Density-matrix bounds for the H₆²⁺ star as it expands, (4e, 6o)

The 6 protons are one at the centre (last) and 5 equally spaced on a circle of radius r = 0.8, 1, 1.3, 1.6, 2, 2.5 and 3 Å about it. At each point H is the Coulomb Hamiltonian of 4 electrons in the 6 natural orbitals of a ¹B₂ CASSCF/cc-pVDZ solution. This finite model is defined by its integrals in double precision, and its lower bounds say nothing about the continuum.

Orbitals at 1 Å (C2v labels; main atomic weights):
1 (a₁): σ; H6 1s 44%, H3/H4 1s 21%, H2/H5 1s 20%
2 (b₂): nonbonding; H2/H5 1s 77%, H3/H4 1s 20%
3 (a₁): nonbonding; H3/H4 1s 47%, H1 1s 46%
4 (a₁): nonbonding; H2/H5 1s 49%, H1 1s 32%
5 (a₁): σ*; H6 1s 54%, H2/H5 1s 18%
6 (b₂): nonbonding; H3/H4 1s 73%, H2/H5 1s 21%

E(r) is H's lowest singlet eigenvalue, in millihartree (mEh) from −1.882 hartree. The correlation energy will mean its depth below Φ, the closed-shell determinant of these orbitals with most weight in that state (or the lowest, where none has any). How do the lower bounds hold up along this path, and what do they prove about its shape?

Energy bounds are rounded outwards (lower ones down, upper ones up). The gaps and percentages that follow come from the printed numbers.

⟨H⟩ is linear in the one- and two-electron density matrices (the moments), so its minimum under conditions that every state obeys is a lower bound, here certified in interval arithmetic. The minimizing moments are called the optimum. With annihilators a, occupations n = a†a and their total N, ⟨B†B⟩ ≥ 0 for any linear combination B of monomials aa (D), a†a† (Q) or a†a (G). For aaa (T1) or a†aa (T2), the three-electron terms cancel in ⟨B†B + BB†⟩ ≥ 0. The moments are spin-invariant, and obey the sum rules ⟨X(N − 4)⟩ = ⟨XS_z⟩ = 0 for X = 1 or a†a.

Full CI gives the trial state Ψ (¹B₂), which is numerically exact, so the gaps below are the lower bounds' own slack.
r | natural occupations | weight of Φ | correlation energy | E ≤
0.8 Å | 1.97 1.00 1.00 0.02 0.01 0.00 | < 0.01 | 122 | 96.284
1 Å | 1.96 0.99 0.99 0.04 0.01 0.01 | < 0.01 | 138 | −138.670
1.3 Å | 1.92 0.99 0.99 0.06 0.02 0.02 | < 0.01 | 164 | −197.842
1.6 Å | 1.88 0.98 0.98 0.09 0.04 0.03 | < 0.01 | 195 | −158.70
2 Å | 1.78 0.97 0.96 0.14 0.09 0.06 | < 0.01 | 239 | −95.67
2.5 Å | 1.57 0.92 0.91 0.28 0.20 0.12 | < 0.01 | 297 | −49.71
3 Å | 1.29 0.95 0.91 0.64 0.11 0.10 | < 0.01 | 368 | −36.87
At every point, Φ is a poor reference. It may lie well above the Hartree–Fock determinant, which would make the relative gaps there look smaller.

Lower bounds, with each gap as a share of the correlation energy:
r | DQ | DQG | DQG+T1 | DQG+T1+T2
0.8 Å | −21.9 (97%) | 84.58 (9.6%) | 88.19 (6.6%) | 96.030 (0.21%)
1 Å | −262.5 (90%) | −152.85 (10%) | −148.91 (7.4%) | −139.160 (0.36%)
1.3 Å | −321.0 (75%) | −215.73 (11%) | −211.66 (8.4%) | −199.247 (0.86%)
1.6 Å | −277.9 (61%) | −180.4 (11%) | −176.63 (9.2%) | −162.81 (2.1%)
2 Å | −214.1 (50%) | −119.9 (10%) | −117.4 (9.1%) | −104.22 (3.6%)
2.5 Å | −165.3 (39%) | −71.7 (7.4%) | −70.6 (7.0%) | −59.31 (3.2%)
3 Å | −135.1 (27%) | −51.78 (4.1%) | −50.95 (3.8%) | −44.31 (2.0%)
mean seconds | 0.04 | 0.07 | 0.1 | 0.6

Next is the DQG optimum, uncertified. An eigenvalue is the least value of a condition's mean square over B with coefficients of norm 1 (– if above −10⁻⁵). At 1.3 Å, 1.6 Å, 2 Å, 2.5 Å and 3 Å another singlet is so close that the optimum may resemble a mixture of states.
r | DQG gap | largest difference from Ψ's occupations | T1 eigenvalue | T2 eigenvalue | gap closed by T1
0.8 Å | 11.704 | 0.010 | −0.0058 | −0.011 | 31%
1 Å | 14.18 | 0.017 | −0.0087 | −0.016 | 28%
1.3 Å | 17.888 | 0.034 | −0.011 | −0.022 | 23%
1.6 Å | 21.7 | 0.068 | −0.014 | −0.034 | 17%
2 Å | 24.23 | 0.12 | −0.017 | −0.045 | 10%
2.5 Å | 21.99 | 0.12 | −0.023 | −0.084 | 5.0%
3 Å | 14.91 | 0.39 | −0.022 | −0.11 | 5.6%

At 0.8 Å, Ψ has the leading weights |211000⟩ 0.971, |111100⟩ 0.022, |200011⟩ 0.0038 (digits are occupations of that point's natural orbitals, in order). The DQG optimum violates T2, for example on orbitals 1 [σ], 2, 3 [nonbonding], 5 [σ*] and 6 [nonbonding]. Take B₁ = a†₂↓a₅↑a₃↑ and B₂ = a†₆↓a₅↑a₁↑ (braces are anticommutators).
rounded mean of | Ψ | DQG
{B₁†, B₁} = (1−n₂↓)n₃↑n₅↑ + n₂↓(1−n₃↑)(1−n₅↑) = n₂↓ − n₂↓n₃↑ − n₂↓n₅↑ + n₃↑n₅↑ | 0.0073 | 0.0769
{B₂†, B₂} = n₁↑n₅↑(1−n₆↓) + (1−n₁↑)(1−n₅↑)n₆↓ | 0.0005 | 0.0021
{B₁†, B₂} = −[n₅↑ + (1−n₅↑)]a†₃↑a†₆↓a₂↓a₁↑ = −a†₃↑a†₆↓a₂↓a₁↑ | 0.0003 | 0.0178
In the last column the cross term's size exceeds the Cauchy–Schwarz limit √(0.0769×0.0021) = 0.0127. For B = B₁ − 4B₂, ⟨B†B + BB†⟩ = 0.0769 + 16×0.0021 − 8×0.0178 = −0.0319, against 0.0129 in Ψ. Alone, this 2×2 block, the better of two tried, gives E ≥ 84.90, closing 2.7% of the gap.

At 1 Å, Ψ has the leading weights |211000⟩ 0.955, |111100⟩ 0.033, |200011⟩ 0.0054. The DQG optimum violates T2, for example on orbitals 2, 3 [nonbonding], 5 [σ*] and 6 [nonbonding]. Take B₁ = a†₃↑a₆↑a₅↑ and B₂ = a†₅↓a₅↑a₂↓.
rounded mean of | Ψ | DQG
{B₁†, B₁} = (1−n₃↑)n₅↑n₆↑ + n₃↑(1−n₅↑)(1−n₆↑) = n₃↑ − n₃↑n₅↑ − n₃↑n₆↑ + n₅↑n₆↑ | 0.4952 | 0.4954
{B₂†, B₂} = n₂↓n₅↑(1−n₅↓) + (1−n₂↓)(1−n₅↑)n₅↓ | 0.0030 | 0.0005
{B₁†, B₂} = −[n₅↑ + (1−n₅↑)]a†₅↓a†₆↑a₃↑a₂↓ = −a†₅↓a†₆↑a₃↑a₂↓ | −0.0360 | −0.0415
In the last column the cross term's size exceeds the Cauchy–Schwarz limit √(0.4954×0.0005) = 0.0157. For B = B₁ + 8B₂, ⟨B†B + BB†⟩ = 0.4954 + 64×0.0005 − 16×0.0415 = −0.1366, against 0.1112 in Ψ. Alone, this 2×2 block gives E ≥ −152.23, closing 4.4% of the gap.

That optimum also violates T1, for example on orbitals 1 [σ], 2, 4 [nonbonding] and 5 [σ*]. Take B₁ = a₅↑a₄↓a₂↑, B₂ = a₅↑a₄↑a₂↓, B₃ = a₅↑a₂↑a₁↓ and B₄ = a₅↑a₂↓a₁↑.
rounded mean of | Ψ | DQG
{B₁†, B₁} = n₂↑n₄↓n₅↑ + (1−n₂↑)(1−n₄↓)(1−n₅↑) = 1 − n₂↑ − n₄↓ − n₅↑ + n₂↑n₄↓ + n₂↑n₅↑ + n₄↓n₅↑ | 0.4948 | 0.4949
{B₂†, B₂} = n₂↓n₄↑n₅↑ + (1−n₂↓)(1−n₄↑)(1−n₅↑) | 0.4949 | 0.4944
{B₃†, B₃} = n₁↓n₂↑n₅↑ + (1−n₁↓)(1−n₂↑)(1−n₅↑) | 0.0153 | 0.0127
{B₄†, B₄} = n₁↑n₂↓n₅↑ + (1−n₁↑)(1−n₂↓)(1−n₅↑) | 0.0154 | 0.0124
{B₁†, B₂} = [n₅↑ + (1−n₅↑)]a†₂↑a†₄↓a₄↑a₂↓ = a†₂↑a†₄↓a₄↑a₂↓ | −0.0109 | −0.0105
{B₁†, B₃} = −[n₂↑n₅↑ − (1−n₂↑)(1−n₅↑)]a†₄↓a₁↓ = (1 − n₂↑ − n₅↑)a†₄↓a₁↓ | 0.0376 | 0.0391
{B₁†, B₄} = [n₅↑ + (1−n₅↑)]a†₂↑a†₄↓a₂↓a₁↑ = a†₂↑a†₄↓a₂↓a₁↑ | −0.0751 | −0.0682
{B₂†, B₃} = [n₅↑ + (1−n₅↑)]a†₂↓a†₄↑a₂↑a₁↓ = a†₂↓a†₄↑a₂↑a₁↓ | −0.0751 | −0.0682
{B₂†, B₄} = −[n₂↓n₅↑ − (1−n₂↓)(1−n₅↑)]a†₄↑a₁↑ = (1 − n₂↓ − n₅↑)a†₄↑a₁↑ | 0.0376 | 0.0391
{B₃†, B₄} = [n₅↑ + (1−n₅↑)]a†₁↓a†₂↑a₂↓a₁↑ = a†₁↓a†₂↑a₂↓a₁↑ | −0.0110 | −0.0076
For B = B₁ − B₂ − 4B₃ + 4B₄, the last column gives ⟨B†B + BB†⟩ = 0.4949 + 0.4944 + 16×0.0127 + 16×0.0124 + 2×0.0105 − 8×0.0391 − 8×0.0682 − 8×0.0682 − 8×0.0391 + 32×0.0076 = −0.0617, against 0.0515 in Ψ. Alone, this 4×4 block gives E ≥ −152.80, closing 0.4% of the gap.

At 2 Å, where the DQG gap is largest in mEh, Ψ has the leading weights |211000⟩ 0.805, |111100⟩ 0.087, |011020⟩ 0.023. The DQG optimum violates T2, for example on orbitals 1 [σ], 2, 3, 4 [nonbonding], 5 [σ*] and 6 [nonbonding]. Take B₁ = a†₃↓a₅↑a₂↑, B₂ = a†₆↓a₅↑a₁↑ and B₃ = a†₄↓a₃↑a₂↑, with {B₂†, B₃} = 0.
rounded mean of | Ψ | DQG
{B₁†, B₁} = n₂↑(1−n₃↓)n₅↑ + (1−n₂↑)n₃↓(1−n₅↑) = n₃↓ − n₂↑n₃↓ + n₂↑n₅↑ − n₃↓n₅↑ | 0.0342 | 0.1828
{B₂†, B₂} = n₁↑n₅↑(1−n₆↓) + (1−n₁↑)(1−n₅↑)n₆↓ | 0.0114 | 0.0362
{B₃†, B₃} = n₂↑n₃↑(1−n₄↓) + (1−n₂↑)(1−n₃↑)n₄↓ | 0.0114 | 0.0260
{B₁†, B₂} = −[n₅↑ + (1−n₅↑)]a†₂↑a†₆↓a₃↓a₁↑ = −a†₂↑a†₆↓a₃↓a₁↑ | −0.0034 | −0.0726
{B₁†, B₃} = [n₂↑ + (1−n₂↑)]a†₄↓a†₅↑a₃↓a₃↑ = a†₄↓a†₅↑a₃↓a₃↑ | 0.0008 | −0.0409
For B = B₁ + 2B₂ + 2B₃, the last column gives ⟨B†B + BB†⟩ = 0.1828 + 4×0.0362 + 4×0.0260 − 4×0.0726 − 4×0.0409 = −0.0224, against 0.1150 in Ψ. Alone, this 3×3 block gains next to nothing.

One point's lower bound and another's upper bound enclose E(3 Å) − E(1.3 Å), which the trial energies put at 160.972.
conditions | at least | at most | width over that
DQG | −51.78 − (−197.842) = 146.062 | −36.87 − (−215.73) = 178.86 | 20%
DQG+T1 | −50.95 − (−197.842) = 146.892 | −36.87 − (−211.66) = 174.79 | 17%
DQG+T1+T2 | −44.31 − (−197.842) = 153.532 | −36.87 − (−199.247) = 162.377 | 5.5%
DQG proves that 1.3 Å is the lowest of these points in this orbital space, whereas DQ cannot rule out 1 Å, 1.6 Å or 2 Å.